Josephson array at offset charge 1/2 on the kagome lattice: moment bootstrap

On the infinite kagome lattice (corner-sharing triangles), each site has a phase θ and an integer charge n = −i∂/∂θ. A site has 4 neighbours. With ν = n − 1/2 and θ_ij = θ_i − θ_j,
H = ½ Σ ν_i² − 0.1 Σ_⟨ij⟩ cos θ_ij.
Bound the ground-state energy per site, e.

Bounds and proved ranges are rounded outwards (lower ends down, upper ends up). Gaps come from the rounded bounds.

A first lower bound is an uncertainty relation. Let C + iS = 0.1 Σ_j exp i(θ − θ_j) around a site, so that C² + S² ≤ 0.16. For A = ν − i(3/4)S, A†A ≥ 0 reads ν² ≥ ¾C − (9/16)S². A site's energy is at least ½ν² − ½C ≥ (9/32)C² − (1/8)C − 0.045, so e ≥ −53/900. Using instead ν² ≥ 1/4 and C ≤ 0.4 gives −0.075.

Trial states give the upper bounds 0.0643 from a mean-field product with ⟨n⟩ = 0.50 and |⟨exp iθ⟩| = 0.60; 0.0612 from a product of clusters of 3 sites.

The bootstrap works with the moments of a large periodic lattice's ground state, which stays a ground state when averaged over the space group, complex conjugation, the global phase and (θ, ν) → (−θ, −ν). Let 1 be a neighbour of site 0, with a prime for another such neighbour, and average over the choices. Products are Weyl-ordered. Then
e = ½⟨ν²⟩ − 0.2⟨cos(θ₀ − θ₁)⟩.
Minimizing this under constraints that the ground state obeys gives a lower bound. For any operators O, the matrix ⟨O†O′⟩ is positive (positivity), and ⟨[H, O]⟩ = 0 (stationarity). As no O can lower the energy, the matrix G(O, O′) = ½⟨O†[H, O′] + O′†[H, O]⟩ is positive too (stability). For example,
⟨[H, ν₀ exp i(θ₀ − θ₁)]⟩ = −0.05 − 0.15⟨cos(θ₁ − θ₁′)⟩ − ⟨ν₀ν₁ cos(θ₀ − θ₁)⟩ + ⟨ν₀² cos(θ₀ − θ₁)⟩ + 0.05⟨cos(2θ₀ − 2θ₁)⟩ + 0.15⟨cos(2θ₀ − θ₁ − θ₁′)⟩ = 0
G(ν, ν) = 0.2⟨cos(θ₀ − θ₁)⟩
G(exp(iθ), exp(iθ)) = 1/2
G(ν exp(iθ), ν exp(iθ)) = 1/8 + (3/2)⟨ν²⟩ + 0.2⟨cos(θ₀ − θ₁)⟩
G(exp(iθ), ν exp(iθ)) = 1/4 + ⟨ν²⟩

The first rung is positivity for the operators 1, ν₀, and ν_j and exp ±iθ_0j for the 4 neighbours j of site 0. Later rungs add stationarity and stability, which grow with the moments in use, and these groups of operators (not counting any that the first rung has):
phases (27 operators): exp iθ within three steps
far (28 operators): ν and exp iθ_ij on bonds with an end within one step
two-step (28 operators): exp iθ_ik for two-step paths ijk that contain site 0
doubles (44 operators): exp 2iθ_ij on bonds at site 0, and exp ±i(θ_ji + θ_jk) for paths ijk that contain site 0
kicks (26 operators): exp iθ_i times 1, ν_i, ν_j or exp iθ_ij on the same bonds
currents (16 operators): ν_i exp ±iθ_ij there
integers: ⟨O†N(N − 1)O′⟩ is positive for phase factors O, as N = n₀ or n₀ + n_j is a whole number
Each dual certificate is checked in interval arithmetic. Its residual is controlled by a priori bounds from ⟨ν²⟩ ≤ 0.66, which holds because e is at most the energy of n = 0.

Each row keeps the earlier constraints. Where there was a choice, the first column shows the gap that each candidate would leave, and the best was taken. Gaps to 0.0612 are relative to the best trial state's gain over the state n = 0, which is 1/8 − 0.0612 = 0.0638.
gap if added | added | moments | largest matrix | e ≥ | gap | seconds (other candidates excluded)
– | first rung | 11 | 14 | −0.0368 | 154% | 0.01
phases 154%, far 149%, two-step 142%, doubles 130%, kicks 124%, currents 124%, integers 89%, stationarity 154%, stability 154% | integers | 54 | 14 | 0.0042 | 89% | 0.03
phases 89%, far 83%, two-step 80%, doubles 67%, kicks 41%, currents 41%, stationarity 89%, stability 89% | kicks | 66 | 26 | 0.0353 | 41% | 0.05
phases 31%, far 40%, two-step 40%, doubles 41%, currents 33%, stationarity 37%, stability 39% | phases | 108 | 48 | 0.0413 | 31% | 0.08
far 31%, two-step 31%, doubles 31%, currents 23%, stationarity 30%, stability 31% | currents | 111 | 48 | 0.0465 | 23% | 0.1
far 23%, two-step 22%, doubles 23%, stationarity 23%, stability 23% | two-step | 242 | 58 | 0.0471 | 22% | 0.2
far 22%, doubles 22%, stationarity 22%, stability 22% | doubles | 385 | 102 | 0.0473 | 22% | 0.4
far 22%, stationarity 22%, stability 22% | far | 470 | 126 | 0.0474 | 22% | 0.6
stationarity 21%, stability 21% | stationarity | 470 | 126 | 0.0476 | 21% | 0.7
– | stability | 834 | 126 | 0.0478 | 21% | 3
The last rung has 79 stationarity equations. Its gap is 115% without integers, 23% without currents, 22% without kicks, 22% without phases, 22% without two-step, 22% without doubles and still 21% without any one of stationarity, far or stability.

Some optimal moments of the first and last rungs follow. They are uncertified, and quantities at an optimum use their unrounded values. Extremizing a moment on the last rung, with the energy held below the best trial state's, proves a range for it. A dash marks a first-rung moment that isn't in e.
moment | first rung | last rung | proved range
⟨ν²⟩ | 0.065 | 0.269 | 0.254 to 0.311
⟨cos(θ₀ − θ₁)⟩ | 0.35 | 0.43 | 0.33 to 0.47
⟨ν₀ν₁⟩ | – | −0.05 | −0.10 to 0.07
⟨cos(2θ₀ − 2θ₁)⟩ | – | 0.01 | −0.04 to 0.08
At the last optimum, G(exp(iθ), ν exp(iθ))² ≤ G(exp(iθ), exp(iθ)) G(ν exp(iθ), ν exp(iθ)) reads 0.519² ≤ 0.500 × 0.615. In all, 0.0478 ≤ e ≤ 0.0612.

With integers, kicks, phases, currents and two-step added, at other Josephson couplings:
factor | e ≥ | trial state's e | ⟨ν²⟩
1/4 | 0.1075 | 0.1112 | 0.249 to 0.265
1/2 | 0.0888 | 0.0960 | 0.249 to 0.288
2 | −0.052 | −0.023 | 0.25 to 0.48
4 | −0.285 | −0.235 | 0.28 to 0.73